Stretching zero-point energy of 3-methyl-3H-diazirine

Consider the 4 bonds to hydrogen of 3-methyl-3H-diazirine (SMILES CC1N=N1), leaving out all other motion: 1 is C–H (1.100 Å, a = 1.93 Å⁻¹); 2 and 3 are C–H (1.103 Å, a = 1.94 Å⁻¹); 4 is C–H (1.096 Å, a = 1.94 Å⁻¹). With Δrᵢ a bond's extension and aᵢ its Morse parameter, let xᵢ = aᵢΔrᵢ ∈ ℝ, pᵢ = −i∂/∂xᵢ and yᵢ = 1 − exp(−xᵢ). Wilson's kinetic matrix and B3LYP/def2-SVP force constants, rounded and without couplings under 0.4%, give symmetric matrices g and f. In cm⁻¹, H = p·gp + y·fy, with

p·gp = 67.5p₁² + 68.2(p₂² + p₃² + p₄²) − 3.3(p₁p₂ + p₁p₃) − 3.2p₂p₃,
y·fy = 36100y₁² + 35000(y₂² + y₃²) + 36500y₄² + 440y₂y₃.

Bound its lowest eigenvalue E. All claims are about this model, not about experiment.

Bounds, including any figure marked "at least", are rounded outwards (lower ones down, upper ones up); within lower bounds, ε and d·η/2 are rounded up, and the bonds' energies down, while the full N is shrunk slightly. The percentages below come from the printed numbers.

Uncoupled, each bond would be a Morse oscillator with energy √(gᵢᵢfᵢᵢ) − gᵢᵢ/4, in all 1544.1343 + 2·1527.9419 + 1560.7016 = 6160.7197. Since |2gᵢⱼpᵢpⱼ| ≤ ε(gᵢᵢpᵢ² + gⱼⱼpⱼ²) for ε = |gᵢⱼ|/√(gᵢᵢgⱼⱼ), and likewise for f, paying for the cross terms leaves the shares (0.95, 0.951, 0.951, 1) of the gᵢᵢ and (1, 0.993, 0.993, 1) of the fᵢᵢ. So E ≥ 1505.45 + 2·1485.16 + 1560.7 = 6036.47, and with one quantum in bond 2 the next level is at least 8909.52.

Completing a square with any vector field F(x) gives p·gp ≥ div F − F·g⁻¹F. Take F = N(y − η) for a matrix N with diagonal d, so that div F = Σdᵢ(1 − yᵢ), and put η = f⁻¹d/2. What remains is a quadratic form, and

E ≥ tr N − d·η/2 whenever f − Nᵀg⁻¹N ⪰ 0.

For N = diag(1522.7, 1512.2, 1512.2, 1577.7) that matrix has the pivots 1710, 1010, 9.24, 2.39, and E ≥ 6124.8 − 65.57. The choice N = √(gf) makes the matrix vanish. Its trace is half the sum of the harmonic frequencies 3030.7, 3116.2, 3153.4, 3155.5, which before their rounding is at least 6227.9345. It has d = (1560.78, 1544.70, 1544.70, 1577.75) and η = (0.0216, 0.0219, 0.0219, 0.0216), whose unrounded values give d·η/2 ≤ 67.7944. A rounded version that passes the test exactly is N = [1560.77, −18.79, −18.79, 0; −19.26, 1544.69, −13.39, 0; −19.26, −13.39, 1544.69, 0; 0, 0, 0, 1577.74], which gives 6160.096.

From above, take the product of exp(−bᵢ(1 − mᵢ)xᵢ + bᵢyᵢ), with b = (23.13, 22.65, 22.65, 23.13) and means ⟨y⟩ = m = (0.0216, 0.0219, 0.0219, 0.0216). Its energy is 3046.373 (kinetic) + 3046.904 (variances) + 67.656 (m·fm). Ritz's method multiplies it by polynomials in y. Each distance below is to the best opposite bound, 6160.146170 or 6160.146171, relative to the anharmonic correction 67.7944.

method | bound | distance | time
N diagonal | ≥ 6059.23 | 149% | 20 ms
N on bonds that meet (10 entries) | ≥ 6160.1401 | 0.0090% | 20 ms
N full (16 entries) | ≥ 6160.1401 | 0.0090% | 4 ms
degree 0 (1 function) | ≤ 6160.94 | 1.2% | 20 ms
degree 2 (15 functions) | ≤ 6160.159 | 0.019% | 20 ms
degree 4 (70 functions) | ≤ 6160.146189 | 2.8×10⁻⁵% | 20 ms
degree 6 (210 functions) | ≤ 6160.146171 | 1.5×10⁻⁶% | 30 ms

Temple's inequality, with the variance 0.001166 at degree 6 and the next level's bound 8909.52, gives E ≥ 6160.146170. That beats the full N. So 6160.146170 ≤ E ≤ 6160.146171 for 3-methyl-3H-diazirine, and the uncoupled value is too high by at least 0.57.

Forcing some entries of N to zero, and maximizing its trace again, shows what the 4 kinds of pair with the largest |NᵢⱼNⱼᵢ| are worth; the loss is the fall in the lower bound. Couplings are relative to the geometric mean of the diagonal, and the correlation of the y's is the Ritz state's.

pairs | bonds | in g | in f | correlation | loss
(1,2) (1,3) | C–H, C–H | −0.024 | 0 | −0.012 | 53
(2,3) | C–H, C–H | −0.023 | 0.006 | −0.015 | 26
(1,4) | C–H, C–H | 0 | 0 | 0.000 | <0.3
(2,4) (3,4) | C–H, C–H | 0 | 0 | 0.000 | <0.3

For other masses, recalculate the full N, and the Ritz value at degree 6 with b and m adapted to the new g. A deuteron on bond 1 makes g₁₁ = 36.37 and 5752.4913 ≤ E ≤ 5752.4985. A deuteron on bond 2 makes g₂₂ = 36.75 and 5756.8134 ≤ E ≤ 5756.8206. A deuteron on bond 4 makes g₄₄ = 36.75 and 5748.4285 ≤ E ≤ 5748.4346. In this model deuterium therefore prefers bond 4 (C–H), by at least 4.0 cm⁻¹.

Gaps and ratios use the printed bounds unless stated. Intermediate decimals and uncertified values are each rounded from full precision. The final lower bound is from Temple's inequality. The rounded N that is printed proves less.